Six spin-½ fermions on Haldane's sphere at 2l = 9 with Gaussian repulsion in graphene's n = 1 level, total spin 1

N = 6 spin-½ fermions share the 10 orbitals of one Landau level on a sphere, a finite shell with l = 9/2. That is one flux quantum above the value 2l = 2 N − 4 of the Haldane–Rezayi ν = 1/2 state. With n_m the number of pairs of angular momentum 2l − m (spin triplets for odd m, singlets otherwise), and Haldane's pseudopotentials V_m as coefficients,
H = 0.665 n₀ + 0.545 n₁ + 0.451 n₂ + 0.377 n₃ + 0.32 n₄ + 0.277 n₅ + 0.245 n₆ + 0.222 n₇ + 0.208 n₈ + 0.201 n₉.
These are the rounded values for exp(−r²/8) in graphene's n = 1 level (equal parts of n = 0 and n = 1), with r the chord in magnetic lengths ℓ and radius √4. There is no neutralizing background. Bound the lowest energy E with total spin S = 1.

Bounds are rounded outwards (lower ones down, upper ones up), and the certificate's constant down. Gaps come from the printed numbers, and the shares of the excess are rounded to sum to 100%.

The 10 numbers n_m ≥ 0 sum to 15, of which S(S + 1)/2 + 3N(N − 2)/8 = 10 are triplets. Spread evenly over the pair states they give 6.290, the mean energy of all 6,930 states with S = S_z = 1. The best S = 1 vector in 606 occupation states (90 ms) gives E ≤ 5.623. Gaps to the upper bound are given as shares of the 0.667 gained below that mean.

Minimizing ⟨H⟩ over mean n_m, under conditions that every state obeys, bounds E from below. The rank-k density multipole has the square G_k = 6 + 2 Σ R_k(m) n_m ≥ 0, where the 6j symbol in R_k(m) = 10(−1)^m{9/2 9/2 9−m; 9/2 9/2 k} makes it a polynomial in x = (9 − m)(10 − m)/49.5 − 1: R₁ = x, R₂ = (99 x² + 2 x − 33)/64. The spin density gives G′_k = 18 + 2 (Σ_triplet − 3 Σ_singlet) R_k n_m ≥ 0.
With G₁ alone, the minimum 5.490 has n₂ = 12/13, n₃ = 10 and n₄ = 53/13, where R₁ ≈ 0.131, −0.152, −0.394 and G₁ = 0.
With G₁ and G₂ alone, the minimum 5.597 has n₁ ≈ 0.385, n₂ = 5, n₃ ≈ 6.82 and n₉ ≈ 2.80, where R₂ ≈ −0.182, −0.485, −0.485, 1.000 and G₁ = G₂ = 0.
Each row gives the bound, and the multipole that its minimum violates most (relative to its constant term), both from unrounded n_m.
conditions | E ≥ | gap | worst multipole | time
G_k, k ≤ 1 | 5.490 | 20% | G₂ = −6.9 | <1 ms
G_k, k ≤ 2 | 5.597 | 3.9% | G₇ = −2.5 | <1 ms
G_k, k ≤ 3 | 5.597 | 3.9% | G₇ = −2.3 | <1 ms
G_k, k ≤ 4 | 5.597 | 3.9% | G₇ = −2.3 | 1 ms
G_k, k ≤ 5 | 5.597 | 3.9% | G₇ = −2.3 | 1 ms
G_k, k ≤ 6 | 5.597 | 3.9% | G₇ = −2.3 | 2 ms
G_k, k ≤ 8 | 5.597 | 3.9% | G′₅ = −0.59 | 1 ms
all G_k, G′_k | 5.597 | 3.9% | all ≥ 0 | 3 ms
Onsager's choice, subtracting the potential's own multipole expansion, gives 5.593 (gap 4.5%).

A rounded certificate for the full linear program subtracts
0.1308 G₁ + 0.0155 G₂
from H, leaving the constant −0.87780 and pair energies ≥ 0.43160. So E ≥ 15·0.43160 − 0.87780 ≥ 5.596. The best trial state's excess of 0.027 over that sits, by unrounded values, in G₂ (85%) and n₅ (7%), with the other 8% in smaller terms. The unrounded certificate, which isn't printed, proves the stronger 5.597.

For cubic O, O†O + OO† has no three-body part, so it constrains the n_m too. Its positivity for O = a†a†a† (T1: 22 blocks up to 3×3, 40 ms) leaves the bound as it is. Adding O = a†a†a (T2: 27 blocks up to 10×10, 70 ms) gives 5.606 (gap 2.5%). In all, 5.606 ≤ E ≤ 5.623, with the lower bound from the run with T2, whose own certificate isn't printed.

The mean n_m at each optimum, and the structure factor from all the unrounded n_m (uncertified):
m | x | spread evenly | linear program | + T1, T2 | best trial
0 | 0.82 | 1.73 | 0 | 0.00 | 0.10
1 | 0.45 | 3.78 | 0.51 | 2.05 | 2.32
2 | 0.13 | 1.36 | 4.89 | 2.99 | 3.10
3 | −0.15 | 2.89 | 6.62 | 4.65 | 3.43
4 | −0.39 | 1.00 | 0 | 1.20 | 1.29
5 | −0.60 | 2.00 | 0 | 1.63 | 2.36
6 | −0.76 | 0.64 | 0 | 0.50 | 0.41
7 | −0.88 | 1.11 | 0.85 | 1.39 | 1.56
8 | −0.96 | 0.27 | 0.11 | 0.30 | 0.10
9 | −1.00 | 0.22 | 2.02 | 0.28 | 0.34
G_k/6 for k = 1, …, 9, linear program: 0, 0, 0.10, 2.89, 0.80, 1.06, 0, 1.45, 0.18.
+ T1, T2: 0.00, 0.08, 0.78, 1.42, 1.01, 0.68, 0.78, 0.79, 0.72.
Best trial: 0.00, 0.24, 0.78, 1.13, 1.06, 0.94, 0.86, 0.75, 0.58.

The same conditions, spin by spin:
S | E ≥ | E ≤
0 | 5.606 | 5.640
1 | 5.606 | 5.623
2 | 5.607 | 5.629
3 | 5.610 | 5.617
No spin is excluded for the ground state. A Zeeman term −B S_z forces S = 3 when B > 0.010.